Lowest level of a polyomino of 14 squares with free and hard walls

· · · A · ·
· · B C D ·
· · E F G H
· I J K · ·
L M N · · ·

In the union of these 14 unit squares, a particle has the energy ∫|∇ψ|² + ∮αψ², so that ∂ψ/∂n + αψ = 0 on the boundary. Here α = ∞ (hard, ψ = 0) along the right of A and the top of H; and α = 0 (free, or Neumann) on every other wall. Bound the lowest eigenvalue λ, in the continuum. Which shared edges matter most to the lower bound?

Bounds are rounded outwards (lower ones down, upper ones up). Gaps and losses come from the printed bounds.

Along a straight run of squares, the energy per unit probability is at least the lowest level of an interval with the same length and end coefficients.

direction | runs | length | α at the ends | level ≥
along x | A | 1 | 0, ∞ | 2.4674
along x | BCD, IJK, LMN | 3 | 0, 0 | 0
along x | EFGH | 4 | 0, 0 | 0
along y | ACFK, BEJN | 4 | 0, 0 | 0
along y | DG, IM | 2 | 0, 0 | 0
along y | H | 1 | 0, ∞ | 2.4674
along y | L | 1 | 0, 0 | 0

No square's two runs are cheaper than B's, so slicing gives only λ ≥ 0.

From above, try a piecewise bilinear ψ with these corner values:

 ·  ·  ·  1  0  ·  ·
 ·  ·  7  4  0  2  ·
 ·  ·  8  7  4  0  0
 · 15 13 10  7  2  1
18 17 15 13 10  ·  ·
18 17 16 15  ·  ·  ·

Summed over A to N, ∫|∇ψ|² = (60 + 52 + 148 + 48 + 124 + 108 + 160 + 16 + 48 + 76 + 108 + 6 + 16 + 28)/6 = 499/3 and ∫ψ² = (84 + 1546 + 580 + 96 + 3310 + 1818 + 460 + 28 + 8124 + 5890 + 3654 + 11028 + 9514 + 7846)/36 = 26989/18. So λ ≤ 2994/26989 ≤ 0.1110.

Hersch's method gives each shared edge its own number p, and adds p∫ψ² over that edge to the energy on one side and −p∫ψ² on the other, which changes nothing in total. Each square then separates into intervals with these Robin coefficients at their ends (α at walls), and λ is at least the lowest square's level. The table gives each interval's two coefficients and its ground state, with rounded constants and coordinates measured within the square, and adds up the exact levels, each rounded down.

square | x ends: ground state | y ends: ground state | level ≥
A | (0, ∞): cos(πx/2) | (−1.41, 0): cosh(1.54(1−y)) | 2.4674 − 2.3857 = 0.0817
B | (0, 0.45): cos(0.624x) | (−0.29, 0): cosh(0.566(1−y)) | 0.3899 − 0.3204 = 0.0695
C | (−0.45, −0.01): cosh(0.731(1−x) − 0.014) | (−0.23, 1.41): sin(0.779(1−y) + 0.50) | −0.5348 + 0.6067 = 0.0719
D | (0.01, 0): cos(0.0998(1−x)) | (0.06, 0): cos(0.243(1−y)) | 0.0099 + 0.0588 = 0.0687
E | (0, 0.15): cos(0.378x) | (−0.28, 0.29): sinh(0.266(1−y) + 1.6) | 0.1427 − 0.0710 = 0.0717
F | (−0.15, 0.51): cos(0.503x + 0.29) | (−0.33, 0.23): cosh(0.426(1−y) + 0.60) | 0.2526 − 0.1819 = 0.0707
G | (−0.51, 1.41): sin(0.373(1−x) + 0.26) | (0, −0.06): cosh(0.247y) | 0.1388 − 0.0613 = 0.0775
H | (−1.41, 0): cosh(1.54(1−x)) | (0, ∞): cos(πy/2) | −2.3857 + 2.4674 = 0.0817
I | (0, 0.18): cos(0.412x) | (−0.09, 0): cosh(0.305(1−y)) | 0.1697 − 0.0928 = 0.0769
J | (−0.18, 0.21): sinh(0.0879(1−x) + 0.45) | (−0.15, 0.28): cos(0.290y + 0.48) | −0.0078 + 0.0843 = 0.0765
K | (−0.21, 0): cosh(0.475(1−x)) | (0, 0.33): cos(0.545y) | −0.2256 + 0.2966 = 0.0710
L | (0, 0.08): cos(0.279x) | (0, 0): 1 | 0.0779
M | (−0.08, 0.07): cosh(0.125(1−x) + 0.63) | (0, 0.09): cos(0.296y) | −0.0157 + 0.0873 = 0.0716
N | (−0.07, 0): cosh(0.268(1−x)) | (0, 0.15): cos(0.378y) | −0.0717 + 0.1427 = 0.0710

Hence λ ≥ 0.0687, set by D. Subdividing tightens this. Each row below uses the optimal p on its grid for the lower bound, and Rayleigh–Ritz with piecewise biquadratic functions for the upper one. Graded parts grow as 1:3:5:… from both ends.

parts per side | numbers p | functions | lower | upper | gap/upper | time
1 | 17 | 73 | 0.0739 | 0.0969 | 24% | 10 ms
2 equal | 90 | 259 | 0.0804 | 0.0944 | 15% | 20 ms
4 graded | 404 | 967 | 0.0862 | 0.0921 | 6.4% | 50 ms
8 graded | 1704 | 3727 | 0.0888 | 0.0912 | 2.6% | 0.2 s
16 graded | 6992 | 14623 | 0.08989 | 0.09083 | 1.0% | 1.0 s

The undivided squares give 0.0739 with optimal p. Here one edge at a time is held at p = 0, a plain Neumann cut, and the others are re-optimized.

edge | size of its best p | λ ≥ | loss
L–M | 0.08 | 0 | 0.0739
A–C | 1.41 | 0.0423 | 0.0316
G–H | 1.41 | 0.0492 | 0.0247
F–G | 0.51 | 0.0593 | 0.0146
F–K | 0.33 | 0.0600 | 0.0139
E–J | 0.28 | 0.0601 | 0.0138
B–C | 0.44 | 0.0615 | 0.0124
I–J | 0.17 | 0.0645 | 0.0094
J–K | 0.21 | 0.0652 | 0.0087
B–E | 0.28 | 0.0654 | 0.0085
J–N | 0.15 | 0.0662 | 0.0077
I–M | 0.09 | 0.0708 | 0.0031
C–F | 0.24 | 0.0712 | 0.0027
M–N | 0.07 | 0.0719 | 0.0020

No other edge costs more than the last row. The largest p, 1.41 at A–C (tied with one other), isn't the most needed: its two squares hold 1.7% of the best trial state, and those of L–M hold 37%.